Weighted clusters for the spin-1/2 J–Q model on the breathing pyrochlore lattice, J = (1, 0.5), Q = 1

Spins 1/2 sit on the infinite breathing pyrochlore lattice. Its 3D cell has four sites (A1 to A4), and A2(0,0,1) is A2 shifted by (0,0,1) cells. Each cell's twelve bonds form two symmetry classes:
class 1, J₁ = 1: A1–A2, A1–A3, A1–A4, A2–A3, A2–A4, A3–A4 (making tetrahedra)
class 2, J₂ = 0.5: A1–A2(0,0,1), A1–A3(0,−1,0), A1–A4(−1,0,0), A2–A3(0,−1,−1), A2–A4(−1,0,−1), A3–A4(−1,1,0) (making tetrahedra)
H = Σ J Sᵢ·Sⱼ − Q Σ R counts each bond once, with Q = 1 and ħ = 1. Each cell has a term R on the rings A1–A2(0,0,1)–A3(0,−1,0)–A4(−1,0,0), A1–A2(0,0,1)–A4(−1,0,0)–A3(0,−1,0) and A1–A3(0,−1,0)–A2(0,0,1)–A4(−1,0,0). On a ring 1–2–3–4, R = Π₁₂Π₃₄ + Π₁₄Π₂₃, with the singlet projector Πᵢⱼ = 1/4 − Sᵢ·Sⱼ. Bound the ground-state energy per site, e.

Bounds are rounded outwards (lower ones down, upper ones up). Unless stated otherwise, gaps and percentages come from the printed numbers.

Let c₁, c₂ be the means of ⟨S·S⟩ over each class and r that of ⟨R⟩ over the rings. Then e = 1.5 c₁ + 0.75 c₂ − 0.75 r. One bond has S·S = −3/4, 1/4 at total spin 0, 1, with levels −0.75, 0.25 in class 1; −0.375, 0.125 in class 2. R lies between 0 and 3/2. Term by term, e ≥ −(3/2) × 0.75 − (3/2) × 0.375 − (3/4) × 1.5 = −2.8125.

Any state bounds e from above. These repeat a unit along the given cell vectors, perhaps with commuting or disjoint gates on top, so that interval arithmetic can evaluate them on the infinite lattice.
optimized unit | repeated by | e ≤
four unentangled spins | (1,0,0) (0,1,0) (0,0,1) | −0.4375 + 10⁻⁶
one 16-site cluster | (1,1,1) (1,−1,1) (1,−1,−1) | −0.8349
one 16-site cluster joined by four 4-site gates | (1,1,1) (1,−1,1) (1,−1,−1) | −0.9646

For Anderson's cluster bound, spread one cell's total couplings, 6 for c₁, 3 for c₂ and −3 for r, over the matching terms in a cluster, to make an operator W. Averaged over its symmetry copies, ⟨W⟩ = 4e in the ground state, so e ≥ λ/4 for its lowest eigenvalue λ. The weights can be tuned, and other terms added with weights that cancel over equivalent places, since neither changes that average. These are six of 44 clusters tried with tuned weights, each the best trade-off of bound and simplicity in its size range, except III, picked as a weaker contrast:
I, A1 with its six neighbours: A1, A2, A3, A4, A2(0,0,1), A3(0,−1,0), A4(−1,0,0)
II, A1 with its six neighbours and one further site: A1, A2, A3, A4, A2(0,0,1), A3(0,−1,0), A4(−1,0,0), A1(0,0,−1)
III, a class-2 bond with four of its eight neighbours and two further sites: A1, A2(0,0,1), A3(0,−1,0), A4(−1,0,0), A2, A1(0,0,1), A3(−1,0,0), A4(0,−1,0)
IV, a class-1 bond with its eight neighbours: A1, A2, A3, A4, A1(0,0,−1), A2(0,0,1), A3(0,−1,0), A4(−1,0,0), A3(0,−1,−1), A4(−1,0,−1)
V, A1 with its six neighbours and six further sites: A1, A2, A3, A4, A2(0,0,1), A3(0,−1,0), A4(−1,0,0), A1(0,0,−1), A3(0,−1,−1), A4(−1,0,−1), A1(0,0,1), A3(0,0,1), A4(0,0,1)
VI, a class-1 bond with its eight neighbours and six further sites: A1, A2, A3, A4, A1(0,0,−1), A2(0,0,1), A1(0,0,1), A2(0,0,−1), A3(0,−1,0), A4(−1,0,0), A3(0,−1,−1), A4(−1,0,−1), A3(0,0,1), A3(0,0,−1), A4(0,0,1), A4(0,0,−1)

The table has certified lower bounds on e, with the number of free weights in brackets. The gap is from a row's best bound to the best trial state's energy, relative to 0.8709, that state's depth below the infinite-temperature energy −0.09375.
cluster | sites | bonds by class | equal weights | tuned weights | added pair terms | added four-site terms | gap | seconds
I | 7 | 6+6 | −1.1404 | −1.0262 (2) | none free | none free | 7.1% | <0.1
II | 8 | 6+7 | −1.1924 | −1.0262 (7) | −1.0262 (12) | −1.0261 (57) | 7.1% | 0.2
III | 8 | 4+6 | −1.4019 | −1.4019 (1) | none free | −1.4019 (2) | 50% | 0.2
IV | 10 | 6+12 | −1.1404 | −1.0247 (5) | −1.0242 (8) | −1.0240 (43) | 6.8% | 0.6
V | 13 | 12+12 | −1.1364 | −1.0177 (15) | −1.0168 (31) | not run | 6.0% | 6
VI | 16 | 18+12 | −1.1340 | −1.0165 (9) | −1.0153 (19) | not run | 5.8% | 27
On VI, tuned weights close 69% of the gap from −1.1340 and added pair terms 0.71%. The 7 sites of I beat the 8 of III by 0.3757.

Number the sites of V from 1 to 13. Each row's terms share its weight evenly.
for | terms | equal weight | mean in a ground state of that W | tuned weight
c₁ | 1–2 | 0.5 | −0.061 | 1.01
c₁ | 1–3, 1–4 | 1 | 0.000 | 1.318
c₁ | 2–3, 2–4 | 1 | 0.000 | 0.63
c₁ | 3–4 | 0.5 | −0.750 | 0.148
c₁ | 5–11 | 0.5 | −0.061 | 0.832
c₁ | 5–12, 5–13 | 1 | −0.035 | 1.663
c₁ | 11–12, 11–13 | 1 | −0.201 | 0.266
c₁ | 12–13 | 0.5 | −0.349 | 0.133
c₂ | 1–5 | 0.25 | −0.725 | 1.748
c₂ | 1–6, 1–7 | 0.5 | −0.0001 | 0.319
c₂ | 2–8 | 0.25 | −0.402 | 0.283
c₂ | 2–9, 2–10 | 0.5 | −0.171 | 0.566
c₂ | 5–6, 5–7 | 0.5 | −0.0001 | 1.285
c₂ | 6–7 | 0.25 | −0.750 | −0.889
c₂ | 8–9, 8–10 | 0.5 | −0.172 | −0.208
c₂ | 9–10 | 0.25 | −0.405 | −0.104
r | 1–5–6–7, 1–5–7–6, 1–6–5–7 | −1.5 | 0.976 | −2.659
r | 8–2–9–10, 8–2–10–9, 8–9–2–10 | −1.5 | 0.995 | −0.341
Equal weights let c₁ be −0.750 on 3–4 but 0.000 on the equivalent 2–3. Tuning gives these two terms the weights 0.15 and 0.32, and both means become −0.096 in a mixture of the tuned W's lowest states. For total Sᶻ = 1/2, 3/2, 5/2, 7/2, 9/2, W's lowest levels are −4.0717, −4.0717, −4.0701, −4.0599, −3.4661, and no other sector goes below the least of them. With these rounded weights, interval Cholesky factorization proves W ≥ −4.0717, so e ≥ −1.0180. The table's −1.0177 comes from a separate certificate, with the weights tuned to seven decimals.

That optimum still tells apart operators that the lattice makes equivalent. Added terms equalize the sets (a) and (b) in turn, each the best of up to four tried, using 13 of the 16 further free weights.
set | added terms | mean just before its turn | weight
(a) | S·S on 1–9, 1–10 | 0.023 | −0.7327
(a) | S·S on 1–12, 1–13 | 0.026 | 0.2519
(a) | S·S on 2–6, 2–7 | 0.034 | −0.6494
(a) | S·S on 3–5, 4–5 | 0.041 | 0.3552
(a) | S·S on 3–7, 4–6 | 0.021 | 0.2063
(a) | S·S on 3–8, 4–8 | 0.027 | −0.0597
(a) | S·S on 3–10, 4–9 | 0.031 | −0.0709
(a) | S·S on 6–11, 7–11 | 0.036 | 0.3604
(a) | S·S on 6–13, 7–12 | 0.030 | 0.3389
(b) | S·S on 1–8 | 0.010 | −0.3494
(b) | S·S on 1–11 | 0.016 | 0.1349
(b) | S·S on 2–5 | 0.012 | −0.2736
(b) | S·S on 3–6, 4–7 | 0.018 | 0.2063
(b) | S·S on 3–9, 4–10 | 0.021 | −0.0658
(b) | S·S on 6–12, 7–13 | 0.017 | 0.3476
The 18 earlier weights are now 0.4734, 1.5113, 0.587, 0.1407, 0.9714, 1.9272, 0.2594, 0.1296, 1.9488, 0.2827, 0.199, 0.3716, 1.615, −0.9359, −0.3144, −0.1668, −2.5741, −0.4259. With this rounding, W ≥ −4.0673, so e ≥ −1.0169, a gain of 0.0011. With unrounded weights, the two steps bring 40% and 60% of the gain. The table's −1.0168 comes from a separate certificate, with all 31 free weights tuned to seven decimals.

The best lower bound is the table's entry for VI with added pair terms, whose certificate isn't printed. So −1.0153 ≤ e ≤ −0.9646, which is 0.5271 to 0.5778 below the unentangled state's −0.4375. Diagonalizing 20 sites with periods (1,0,2) (1,−1,−1) (0,2,1) gives an uncertified −0.9929.
uncertified mean | optimum of cluster VI | best trial state | difference × coefficient in e
c₁ | −0.0939 | −0.0368 | 0.0857
c₂ | −0.2376 | −0.2446 | −0.0053
r | 0.9283 | 0.9680 | −0.0298
The last column adds up to 0.0506, which differs from cluster VI's gap of 0.0507 owing to rounding.

Retuning cluster V, without added terms, at other values of Q gives these bounds, beside its uncertified means:
Q | e ≥ | c₁ | c₂ | r
0.25 | −0.5386 | −0.18 | −0.19 | 0.69
0.5 | −0.6839 | −0.14 | −0.22 | 0.83
0.75 | −0.8466 | −0.11 | −0.23 | 0.89
1.25 | −1.1935 | −0.08 | −0.24 | 0.95
1.5 | −1.3722 | −0.07 | −0.24 | 0.96
2 | −1.7350 | −0.06 | −0.25 | 0.97
Used as a trial state at another Q, the original ground state has energy e + (−0.75 r)(Q − 1), which can't be below that row's bound. Since e ≤ −0.9646, Q = 2 gives r ≤ (−1.7350 + 0.9646)/(−0.75) ≤ 1.028 and Q = 0.25 gives r ≥ (−0.5386 + 0.9646)/0.5625 ≥ 0.757.